A Landau-level droplet of ten bosons at L = 18 with V₀, V₂ and V₄ repulsion: bounds from smaller clusters

Ten bosons in the plane are restricted to one Landau level, with orbitals of angular momentum 0, 1, 2, … and total angular momentum L = 18, which leaves 340 states. A pair of relative angular momentum m (even) has the energy V_m = 1 at m = 0, 0.5 at m = 2, 0.25 at m = 4 and 0 beyond. Bound the least interaction energy E.

Bounds are rounded outwards (lower ones down, upper ones up), the certificate's constant down, and the first term of each S(x) up. Gaps come from the printed numbers.

The energy is Σ V_m n_m, where n_m ≥ 0 is the mean number of pairs with that m, so conditions on the n_m bound it from below. The m of the 45 pairs sum to 10/2 times the part of L that isn't in the centre of mass, so Σ m n_m ≤ 10·18/2 = 90, a mean m ≤ 2. The optimum, on the convex hull of V_m, is n₂ = 45, with V₂ = 0.5, so E ≥ 45·0.5 → 22.50.

The guiding-centre structure factor at wave number √x is a mean square. Averaged over directions, that says S(x) = 5 exp(x/2) + Σ n_m L_m(x) ≥ 0, with Laguerre's L_m. With the first term rounded up, that optimum has S(1.5) ≈ 10.59 + 45·(−0.875) ≈ −28.8. Imposing it at 19 points up to x = 5 gives 25.34, at n₀ ≈ 11.40, n₂ ≈ 27.90 and n₆ ≈ 5.70 (rounded afterwards). The rounded certificate is V_m ≥ 0.8999 − 0.157 m + 0.099 L_m(1.5) for m = 0, 2, …, 18, so E ≥ 45·0.8999 − 0.157·90 − 0.099·10.59 ≥ 25.31. The unrounded certificate, which isn't printed, proves the stronger 25.34.

Clusters give another bound. Let e_k(M) be the least energy of k particles with angular momentum M. Any k of the ten have the same energy per pair as the whole, and a mean internal M ≤ 18(k − 1)/9, so the lower convex hull of e_k over all M ≤ 18 bounds that energy. Only M near the mean are listed, but the hull also takes in the others, bounded by diagonalization or by the hull for k − 1.
k = 3, mean M ≤ 4: for M = 0 to 9, e₃ ≥ 3, 3, 2.25, 1.875, 1.7812, 1.5468, 1.125, 1.1249, 0.8437, 0.5856. The one internal state at M = 3 has (3 V₀ + 9 V₂)/4. The hull rests on M = 3 and 6, so E ≥ (45/3)·[(2/3)·1.875 + (1/3)·1.125] ≥ 24.37.
k = 4, mean M ≤ 6: for M = 1 to 11, e₄ ≥ 5.9999, 5, 4.5, 4, 3.9999, 3.3454, 3.0937, 2.683, 2.4776, 2.3307, 2.0061. The hull rests on M = 4 and 8, so E ≥ (45/6)·[(1/2)·4 + (1/2)·2.683] ≥ 25.06.
k = 5, mean M ≤ 8: for M = 3 to 13, e₅ ≥ 8.125, 7.5, 6.875, 6.5783, 6.1992, 5.6017, 5.2526, 4.8575, 4.608, 4.1431, 3.9906. The hull rests on M = 8, so E ≥ (45/10)·5.6017 ≥ 25.20.
k = 6, mean M ≤ 10: for M = 5 to 15, e₆ ≥ 11.25, 10.5, 10.3422, 9.5589, 9.022, 8.4837, 8.1176, 7.5616, 7.3401, 6.781, 6.3152. The hull rests on M = 10, so E ≥ (45/15)·8.4837 ≥ 25.45.
k = 7, mean M ≤ 12: for M = 7 to 17, e₇ ≥ 14.875, 14.5311, 13.8513, 13.1247, 12.5534, 11.9673, 11.594, 10.8831, 10.4035, 10.0242, 9.4981. The hull rests on M = 12, so E ≥ (45/21)·11.9673 ≥ 25.64.
k = 8, mean M ≤ 14: for M = 9 to 18, e₈ ≥ 19.705, 18.8155, 18.0283, 17.3235, 16.7537, 16.0104, 15.4627, 14.8136, 14.2972, 13.6405. The hull rests on M = 14, so E ≥ (45/28)·16.0104 ≥ 25.73.

From above, the best single configuration, in the orbitals 0⁴ 3⁶ (exponents are occupations), has n₀, n₂, …, n₁₄ ≈ 16.69, 20.81, 2.81, 4.69, 0, 0, 0, 0 and, from all its unrounded n_m, E ≤ 27.80. Diagonalization gives 13.48, 21.63, 6.39, 3.41, 0.09, 0.0005, 4×10⁻⁵, 2×10⁻⁷ and E ≤ 25.90.
bound | largest matrix | E ≥ | gap/25.90 | time
pairs | 1 | 22.50 | 13% | –
pairs and S(x) | 1 | 25.34 | 2.2% | 6 ms
k = 3 | 12 | 24.37 | 5.9% | 10 ms
k = 4 | 27 | 25.06 | 3.2% | 10 ms
k = 5 | 57 | 25.20 | 2.7% | 20 ms
k = 6 | 110 | 25.45 | 1.7% | 20 ms
k = 7 | 248 | 25.64 | 1.0% | 40 ms
k = 8 | 288 | 25.73 | 0.66% | 50 ms

For L = 15 to 20, the best of these methods, rerun at each L, put E in [28.19, 28.42], [27.37, 27.52], [26.55, 26.77], [25.73, 25.90], [24.98, 25.29], [24.23, 24.39]. So it falls strictly on reaching L = 16, 17, 18, 19 and 20, where the lowest state can't be a centre-of-mass excitation.